Effective mass along ∇z from the ground state's density, in a hexagonal lattice with space group P3̄m1

In the infinite continuum, H = −∇² + (∇²√ρ)/√ρ has ground state √ρ, where

ρ = 1 + 0.5 C₁ − 0.15 C₂
C₁ = cos z
C₂ = cos(x − z) + cos(y + z) + cos(x − y + z)

The coordinates are the phases of the reciprocal basis vectors, in which ∇² = ∂x² + ∂x∂y + ∂y² + 0.5∂z². For small k along ∇z the lowest band is φ|k|². Bound φ = m/m*, which is also a mean-field condensate's superfluid fraction at this density.

Bounds are rounded outwards (lower ones down, upper ones up). Percentages come from the printed numbers.

For periodic u, the state √ρ exp(iκ(z + u)) has energy κ²J, where J = ⟨ρ|∇(z + u)|²⟩ is a mean over the cell. The best u is exact to order κ², so φ = min J/0.5. Subdividing the cell proves 0.17 ≤ ρ ≤ 1.83, so φ ≥ 0.17. By Cauchy–Schwarz, any conserved current also gives a lower bound. A uniform one gives φ ≥ 1/⟨1/ρ⟩ ≥ 0.79, and straight streamlines (Leggett) the mean of each line's harmonic mean, φ ≥ 0.81. At fixed z, ρ averages to 1 + 0.5 cos z, so the best u(z) gives the harmonic mean of that, φ ≤ 0.87.

Any u has a residual r = ∇·ρ∇(z + u), and correcting it would lower J by exactly ⟨r (−∇·ρ∇)⁻¹ r⟩. Replacing ρ there by its extremes puts the minimum between J − R/0.17 and J − R/1.83, where R = ⟨r (−∇²)⁻¹ r⟩. These seven waves are needed, with −∇²f = tf:

wave | t | mean square
f₁ = sin z | 0.5 | 1/2
f₂ = sin(x − z) − sin(y + z) − sin(x − y + z) | 1.5 | 3/2
f₃ = sin x − sin y − sin(x − y) | 1 | 3/2
f₄ = sin 2z | 2 | 1/2
f₅ = sin(x + 2z) − sin(y − 2z) − sin(x − y − 2z) | 3 | 3/2
f₆ = sin(x − 2z) − sin(y + 2z) − sin(x − y + 2z) | 3 | 3/2
f₇ = sin(2x − 2z) − sin(2y + 2z) − sin(2x − 2y + 2z) | 6 | 3/2

∇z·∇C₁ = −0.5 f₁ and ∇z·∇C₂ = 0.5 f₂. So u = 0 has r = −0.25 f₁ − 0.075 f₂ and R = 0.25²×(1/2)/0.5 + 0.075²×(3/2)/1.5 ≈ 0.06813, giving 0.19 ≤ φ ≤ 0.93, which gains nothing from below. Next vary u in f₁ and f₂.

−∇·(C₁∇f₁) = (1/2) f₄
−∇·(C₂∇f₁) = −(1/2) f₆
−∇·(C₁∇f₂) = (1/2) f₃ + f₆
−∇·(C₂∇f₂) = −(3/2) f₅ + (3/2) f₇

With coefficients c₁ and c₂, J = 0.5 + 0.25 c₁ + 0.225 c₂ + 0.25 c₁² + 2.25 c₂². Near its minimum, u = −0.5 f₁ − 0.05 f₂ has J ≈ 0.43188 and
r = 0.0125 f₃ + 0.125 f₄ + 0.01125 f₅ + 0.0625 f₆ − 0.01125 f₇.
Then R ≈ 0.00619 (its largest parts being 63% from f₄, 32% from f₆ and 3.8% from f₃), so 0.790 ≤ φ ≤ 0.857. The best u has the symmetry of ∇z·∇ρ, and all such waves up to a cutoff give:

symmetrized waves in u | J/0.5 ≤ | φ ≥ | φ ≤ | width/(1 − φ) | time
4 with t ≤ 1.5 | 0.864 | 0.792 | 0.857 | 43% | 0.8 ms
9 with t ≤ 4 | 0.8501 | 0.8403 | 0.8492 | 5.8% | 0.7 ms
21 with t ≤ 7.5 | 0.8482 | 0.8463 | 0.8480 | 1.1% | 5 ms
47 with t ≤ 13.5 | 0.84775 | 0.84761 | 0.84773 | 0.079% | 2 ms
107 with t ≤ 25.5 | 0.8477088 | 0.8476991 | 0.8477079 | 0.0058% | 6 ms
239 with t ≤ 47.5 | 0.84770616 | 0.84770597 | 0.84770614 | 0.00011% | 14 ms

So 1.17965407 ≤ m*/m ≤ 1.17965431. Second order in ρ − 1 gives 1 − 0.06813/0.5, which is provably too high, by about 11% of 1 − φ. Along ∇x, φ lies in [0.987, 0.988], so that direction is lighter.

Changing the modulation gives:

ρ | second order | certified φ
1 + 0.25 C₁ − 0.075 C₂ | 0.966 | [0.965, 0.966]
1 − 0.15 C₂ | 0.989 | [0.988, 0.989]
1 + 0.5 C₁ | 0.875 | [0.866, 0.867]